The order of the low levels of LiHe₂⁵⁺ (line, R = 1 bohr)

Two electrons move in the continuum around fixed nuclei: Li, He(1) and He(2) lie on a line in that order, with spacing R, where R = 1. In atomic units Ĥ = h₁ + h₂ + 1/r₁₂, with h = −∇²/2 − 3/r_Li − 2/r_He(1) − 2/r_He(2). Energies omit the nuclear repulsion, 4/1 + 6/1 + 6/2 = 13. The point group is C∞v, of whose rotations about the z axis only multiples of 45° are used to sort the states. Levels are numbered 1¹Σ⁺, 2¹Σ⁺, … in each sector. How much of their order can be proved?

Bounds are rounded outwards (lower ones down, upper ones up). Gaps come from the printed numbers.

The states of h below −1.09 are counted by the eigenvalues above 1 of its Birman–Schwinger kernel. Expanding that in 1950 Sturmians, with a bound on the rest, shows that eigenvalue number 32 is at most 0.973, so there are only 31: 11×σ + 6×π + 3×δ + φ. Gaussian orbitals |i⟩ approximate those, and 3×π + 4×σ + δ more allow for correlation. Bounds on their residuals prove h ≥ Σ eᵢ|i⟩⟨i| − 1.09(1 − P), where P projects on all 43. These are the main ones used below, with their radius about the centre of charge, their mean inverse distance from each kind of centre (which shows where they sit) and their e:

orbital | √⟨r²⟩ | ⟨1/r_Li⟩ | ⟨1/r_He(1)⟩ | ⟨1/r_He(2)⟩ | e
1σ | 0.865 | 2.52 | 1.45 | 0.64 | −7.825
2σ | 0.967 | 1.33 | 1.70 | 1.37 | −6.193
3σ | 1.27 | 0.90 | 1.36 | 1.74 | −4.366
1π | 1.29 | 0.87 | 0.96 | 0.66 | −3.749
4σ | 1.8 | 0.82 | 0.70 | 0.53 | −3.003
2π | 1.7 | 0.70 | 0.70 | 0.71 | −2.663
5σ | 2.1 | 0.70 | 0.67 | 0.56 | −2.536

Without repulsion a configuration has its bare energy, the sum of its e. A state with an electron outside P is only known to lie above −7.825 − 1.09 = −8.915, a ceiling on every bound from these orbitals. Bazley's projection restores part of the repulsion: by Cauchy–Schwarz, 1/r₁₂ is at least the operator that is (Q r₁₂ Q)⁻¹ on a set Q of configurations and 0 elsewhere, so that replacement lowers every level. Here Q holds all 1849 products, and the true Ĥ in the same space gives upper bounds (24 s). Each gap is relative to the level's distance below the one-electron ion at −7.819.

level | leading configuration (uncertified) | its bare energy | lower | upper | gap
1¹Σ⁺ | (1σ)² 93% | −7.825 − 7.825 = −15.650 | −14.291 | −14.204 | 1.4%
1³Σ⁺ | 1σ 2σ 98% | −7.825 − 6.193 = −14.018 | −13.263 | −13.244 | 0.35%
2¹Σ⁺ | 1σ 2σ 86% | −7.825 − 6.193 = −14.018 | −12.831 | −12.734 | 2.0%
2³Σ⁺ | 1σ 3σ 98% | −7.825 − 4.366 = −12.191 | −11.470 | −11.445 | 0.69%
3¹Σ⁺ | (2σ)² 68% | −6.193 − 6.193 = −12.386 | −11.362 | −11.288 | 2.1%
4¹Σ⁺ | 1σ 3σ 64% | −7.825 − 4.366 = −12.191 | −11.191 | −11.093 | 3.0%
1³Π | 1σ 1π 97% | −7.825 − 3.749 = −11.574 | −10.818 | −10.801 | 0.57%
1¹Π | 1σ 1π 94% | −7.825 − 3.749 = −11.574 | −10.724 | −10.691 | 1.1%
3³Σ⁺ | 1σ 4σ 97% | −7.825 − 3.003 = −10.828 | −10.211 | −10.193 | 0.76%
5¹Σ⁺ | 1σ 4σ 91% | −7.825 − 3.003 = −10.828 | −10.155 | −10.115 | 1.7%
2³Π | 1σ 2π 95% | −7.825 − 2.663 = −10.488 | −9.882 | −9.860 | 1.1%
2¹Π | 1σ 2π 90% | −7.825 − 2.663 = −10.488 | −9.856 | −9.823 | 1.6%
4³Σ⁺ | 1σ 5σ 91% | −7.825 − 2.536 = −10.361 | −9.815 | −9.796 | 0.96%
5³Σ⁺ | 2σ 3σ 97% | −6.193 − 4.366 = −10.559 | −9.811 | −9.790 | 1.1%

The same calculation puts every other level at −9.781 or above, so exactly 5·1 + 2·2 + 5·3 + 2·6 = 36 states lie lower, counting each level's spin and spatial degeneracy. The proved order is 1¹Σ⁺ < 1³Σ⁺ < 2¹Σ⁺ < 2³Σ⁺ < 3¹Σ⁺ < 4¹Σ⁺ < 1³Π < 1¹Π < 3³Σ⁺ < 5¹Σ⁺ < 2³Π < 2¹Π < {4³Σ⁺, 5³Σ⁺}, with overlapping enclosures in braces. Repulsion puts 2³Σ⁺ below 3¹Σ⁺, although 1σ 3σ starts 0.195 above (2σ)².

Separate Temple–Lehmann bounds with correlated Gaussians narrow 1¹Σ⁺ to [−14.211129, −14.211007], 1³Σ⁺ to [−13.2450218, −13.2449327] and 1³Π to [−10.803319, −10.802578].

Where one configuration makes up at least half of both a triplet and a singlet of the same symmetry, the best of these enclosures test Hund's rule. The means are those of the pure configuration in each spin:

configuration | levels | ⟨r₁₂⟩ | ⟨1/r₁₂⟩ | singlet − triplet | lower level
1σ 2σ | 1³Σ⁺, 2¹Σ⁺ | 1.45, 1.07 | 0.791, 1.39 | [0.4139327, 0.5110218] | triplet
1σ 3σ | 2³Σ⁺, 4¹Σ⁺ | 1.63, 1.55 | 0.745, 1.00 | [0.254, 0.377] | triplet
1σ 1π | 1³Π, 1¹Π | 1.46, 1.33 | 0.805, 0.972 | [0.078578, 0.112319] | triplet
1σ 4σ | 3³Σ⁺, 5¹Σ⁺ | 1.76, 1.73 | 0.658, 0.769 | [0.038, 0.096] | triplet
1σ 2π | 2³Π, 2¹Π | 1.85, 1.82 | 0.653, 0.716 | [0.004, 0.059] | triplet